Free energy of a sixteen-vertex model on the square lattice

Each edge of the infinite square lattice is empty (0) or carries a bond (1). A vertex has Boltzmann weight 2 with no bond; 1 with one bond or four bonds; 3 with three bonds; and is otherwise forbidden. Bound κ = lim Z^(1/N), where Z sums these weights on a rectangle of N vertices, with the outgoing edges free. The free energy per vertex is −kT ln κ.

Bounds are rounded outwards (lower ones down, upper ones up), and the gaps between them come from the printed numbers.

Let λₙ and μₙ be the growth factors of Z per row on an open strip and on a cylinder, with rows of n vertices. Building Z column by column instead uses a matrix S that is symmetric, because the weights are mirror symmetric. Rayleigh's principle for S, with half of a strip as trial vector, gives κ^(n−m) ≥ λₙ/λₘ for even m < n, and tr Sⁿ gives κⁿ ≤ μₙ for even n (Calkin–Wilf).

Each growth factor is the top eigenvalue of a transfer matrix T, in which a row stands for the n edges that lead to the next. Rows equivalent under spatial symmetry form one class. Entry (i, j) sums the weights of all rows of class j that can follow one of class i. Rows that are forbidden, or that nothing can follow, are left out.

With no vertices a row is one free edge, so λ₀ = 2.
Strip of 1, on 0, 1: T = [4 4; 4 7], so λ₁ = (11 + √73)/2 ≈ 9.7720.
Strip of 2, on 00, 01, 11: T = [10 12 10; 6 23 15; 10 30 25] has the characteristic factor x³ − 58x² + 433x − 750, so λ₂ ≈ 49.570.
Cylinder of 2, joined both ways round, on 00, 01, 11: T = [6 4 10; 2 16 3; 10 6 19] has the characteristic factor x³ − 41x² + 388x − 204, so μ₂ ≈ 26.813.
Strip of 3, on 000, 001, 010, 011, 101, 111: T = [24 32 12 24 8 28; 16 41 12 49 19 39; 12 24 19 66 28 27; 12 49 33 76 39 51; 8 38 28 78 42 57; 28 78 27 102 57 88] maps (4, 6, 6, 9, 9, 13) to (1012, 1501, 1503, 2238, 2249, 3317), so 2238/9 ≤ λ₃ ≤ 3317/13. Numerically, λ₃ ≈ 251.38.
Cylinder of 3, on 000, 001, 011, 111: T = [14 24 6 28; 8 17 52 9; 2 52 42 39; 28 27 117 28] maps (12, 14, 23, 33) to (1566, 1827, 3005, 4329), so 1566/12 ≤ μ₃ ≤ 4329/33. Numerically, μ₃ ≈ 130.79.
Strip of 4, on 0000, 0001, 0010, 0011, 0101, 0110, 0111, 1001, 1011, 1111: T = [58 76 60 68 36 18 60 26 28 82; 38 105 52 71 53 30 127 53 64 111; 30 52 69 111 55 39 138 14 133 63; 34 71 111 205 96 45 138 27 184 129; 18 53 55 96 142 93 192 37 219 99; 18 60 78 90 186 109 174 82 126 117; 30 127 138 138 192 87 283 111 228 186; 26 106 28 54 74 82 222 109 132 153; 14 64 133 184 219 63 228 66 312 192; 82 222 126 258 198 117 372 153 384 313] maps (4, 6, 6, 9, 9, 9, 13, 9, 13, 20) to (5164, 7660, 7600, 11351, 11355, 11343, 16825, 11441, 16886, 25038), so 25038/20 ≤ λ₄ ≤ 16886/13. Numerically, λ₄ ≈ 1274.8.
Cylinder of 4, on 0000, 0001, 0011, 0101, 0111, 1111: T = [34 72 56 20 8 82; 18 70 58 15 160 27; 14 58 185 60 114 99; 10 30 120 100 198 63; 2 160 114 99 339 66; 82 108 396 126 264 199] maps (8, 10, 16, 16, 23, 35) to (5262, 6637, 10699, 10659, 15131, 23125), so 5262/8 ≤ μ₄ ≤ 10699/16. Numerically, μ₄ ≈ 661.86.

Each eigenvalue lies between a Rayleigh quotient and the largest ratio (Tv)ᵢ/vᵢ of a positive vector (Collatz–Wielandt), and what follows uses those enclosures unrounded, or the exact values. The table takes the best m, and gives the least gap so far in ln κ over the estimated entropy, Δ ≈ 0.769 per vertex.
n | m | κ ≥ | κ ≤ | gap/Δ | time
1 | 0 | 4.8860 | – | – | <0.01 s
2 | 0 | 4.9784 | 5.1782 | 5.1% | <0.01 s
3 | 2 | 5.0712 | – | 2.7% | <0.01 s
4 | 2 | 5.07128 | 5.07215 | 0.022% | <0.01 s
5 | 4 | 5.07133 | – | 0.021% | <0.01 s
6 | 4 | 5.071337 | 5.071350 | 0.00033% | <0.01 s
7 | 6 | 5.071338 | – | 0.00031% | <0.01 s
8 | 6 | 5.07133863 | 5.07133882 | 4.9×10⁻⁶% | <0.01 s
9 | 8 | 5.07133865 | – | 4.4×10⁻⁶% | <0.01 s
10 | 8 | 5.0713386527 | 5.0713386562 | 9.0×10⁻⁸% | 0.01 s

Parity matters here: λ₂/λ₁ = 5.0727 exceeds κ. The trial vector may also weight the states 0, 1 along each side of the strip: (2, 3) lifts √(λ₂/λ₀) from 4.978459 to 5.071258, and (2, 3) lifts √(λ₄/λ₂) from 5.071281049 to 5.071338642.

Altogether 1.62360481681 ≤ ln κ ≤ 1.62360481751. With all weights raised to the powers 1 ∓ 0.0001, μ₁₀ gives κ ≤ 5.0709050990 and κ ≤ 5.0717722615. As ln κ is convex in that power, chords to κ ≥ 5.0713386527 bound its slope, the mean log weight per vertex: 0.854946 ≤ ⟨ln w⟩ ≤ 0.854982. So the entropy has 0.768622 ≤ ln κ − ⟨ln w⟩ ≤ 0.768659.